Two biased qubits with Heisenberg exchange, and one mode with anisotropic coupling

With Pauli matrices X, Y, Z and an untruncated oscillator a, in units of a's quantum,
H = 0.5(X₁ + X₂) + 1.5(Z₁ + Z₂) − 0.25(X₁X₂ + Y₁Y₂ + Z₁Z₂) + a†a + [(0.6X₁ + 0.3iY₁ + 0.3X₂ + 0.15iY₂)a† + h.c.].
Bound the ground energy E from below, by sums of squares and by constraints on the ground state's moments.

Bounds are rounded outwards (lower ones down, upper ones up). Gaps and percentages come from the printed numbers.

H is real. A Ritz state with up to 8 quanta gives E ≤ −3.74151655, which is S ≈ 0.329 below the uncoupled level at −3.4123. Dropping the square A†A with A = 0.6X₁ + 0.3iY₁ + 0.3X₂ + 0.15iY₂ + a leaves −0.5625 + 0.5(X₁ + X₂) + 1.86Z₁ + 1.59Z₂ − 0.61X₁X₂ − 0.34Y₁Y₂ − 0.25Z₁Z₂, so E ≥ −4.4467, a gap of 2.1 S.

Any other squares A†A may be dropped too, if what remains acts on the qubits alone. Letting A combine a, a† and qubit operators of the same symmetry gives −3.7573, closing 98% of that gap. Further terms in A, the best pair first, with the runners-up in brackets:
X₁X₂a and X₁X₂a†: −3.74243, 99.9% closed (in their place, the pair with Z₁a would reach about −3.74426 and that with Z₁Z₂a −3.74472).

Pruned and rounded, such a certificate is H = R + Σ Qᵢⱼvᵢ†vⱼ, with Q positive semidefinite and given by its lower triangle:
v = (X₁, iY₁, X₂, iY₂, Z₂, Z₁X₂, a, a†),
Q = [0.793; −0.636, 0.564; 0.329, −0.248, 0.142; −0.343, 0.301, −0.135, 0.162; −0.29, 0.301, −0.1, 0.159, 0.196; 0.077, −0.08, 0.026, −0.042, −0.052, 0.015; 0.255, −0.006, 0.166, −0.014, 0.165, −0.044, 0.832; 0.345, −0.306, 0.134, −0.164, −0.165, 0.044, 0, 0.168].
Expanding reproduces H's terms with oscillators, here up to adjoints:
X₁a: 0.255 + 0.345 = 0.6
iY₁a: 0.006 − 0.306 = −0.3
X₂a: 0.166 + 0.134 = 0.3
iY₂a: 0.014 − 0.164 = −0.15
a†a: 0.832 + 0.168 = 1
Z₂a: 0.165 − 0.165 = 0
Z₁X₂a: −0.044 + 0.044 = 0
What remains is R = −2.04 + 0.5X₁ + 0.176Z₁ + 0.182X₂ + 1.23Z₂ − 0.748X₁X₂ + 0.58X₁Z₂ − 0.852Y₁Y₂ − 0.334Z₁Z₂, whose lowest eigenvalue gives E ≥ −3.794. This short version closes 93% of the first gap.

Allowing every A that is linear in the oscillator is the same as minimizing ⟨H⟩ over moments of degree 2 with all ⟨A†A⟩ ≥ 0, and gives −3.74151658. An eigenstate also has ⟨[H, O]⟩ = 0.
A ground state has ⟨O†[H, O]⟩ ≥ 0 as well, since O cannot lower its energy. One case limits the fourth moment:
O = a²: ⟨1.2X₁a†²a + 0.6iY₁a†²a + 0.6X₂a†²a + 0.3iY₂a†²a + 2a†²a²⟩ ≤ 0.

In the table O runs over the products whose commutator fits the degree, and ⟨Oᵢ†[H, Oⱼ]⟩ is a positive matrix. A row keeps the bound from a subset of its constraints if that came out higher.
constraints | moments | lower bound | gap/S | time
degree 2: squares | 51 | −3.74151658 | 9.1e-8 | 10 ms
and [H, O] | 51 | −3.74151657 | 6.1e-8 | 10 ms
and O†[H, O] | 51 | −3.74151657 | 6.1e-8 | 20 ms
degree 4: squares alone | 125 | −3.74151658 | 9.1e-8 | 20 ms
and O†[H, O] for O = a² | 125 | −3.74151658 | 9.1e-8 | 40 ms
and [H, O] | 125 | −3.74151657 | 6.1e-8 | 40 ms
and O†[H, O] | 125 | −3.74151657* | 6.1e-8 | 0.1 s
*Proved, but the solver was too inaccurate to tell whether these constraints give more.
Squares of degree 4 alone gain nothing, as their quartic terms cannot cancel. The solver's residuals are bounded with the ground state's ‖aᵏψ‖ ≤ 1.35ᵏ, which follows from taking those powers for O. Maximizing ⟨H⟩ under the last row's constraints gives E ≤ −3.7415165 with no trial state.

With ⟨H⟩ held below the Ritz bound, the sixth row encloses these moments of the equal mixture of ground states:
moment | first row's optimum (uncertified) | proved
⟨X₁⟩ | −0.463 | [−0.4627, −0.4626]
⟨Z₁⟩ | −0.815 | [−0.8154, −0.8153]
⟨X₂⟩ | −0.425 | [−0.4251, −0.4250]
⟨Z₂⟩ | −0.877 | [−0.8775, −0.8774]
⟨X₁X₂⟩ | 0.242 | [0.2419, 0.2420]
⟨Y₁Y₂⟩ | 0.022 | [0.0222, 0.0223]
⟨Z₁Z₂⟩ | 0.725 | [0.7249, 0.7250]
⟨X₁a⟩ | −0.356 | [−0.3557, −0.3556]
⟨iY₁a⟩ | 0.161 | [0.1611, 0.1612]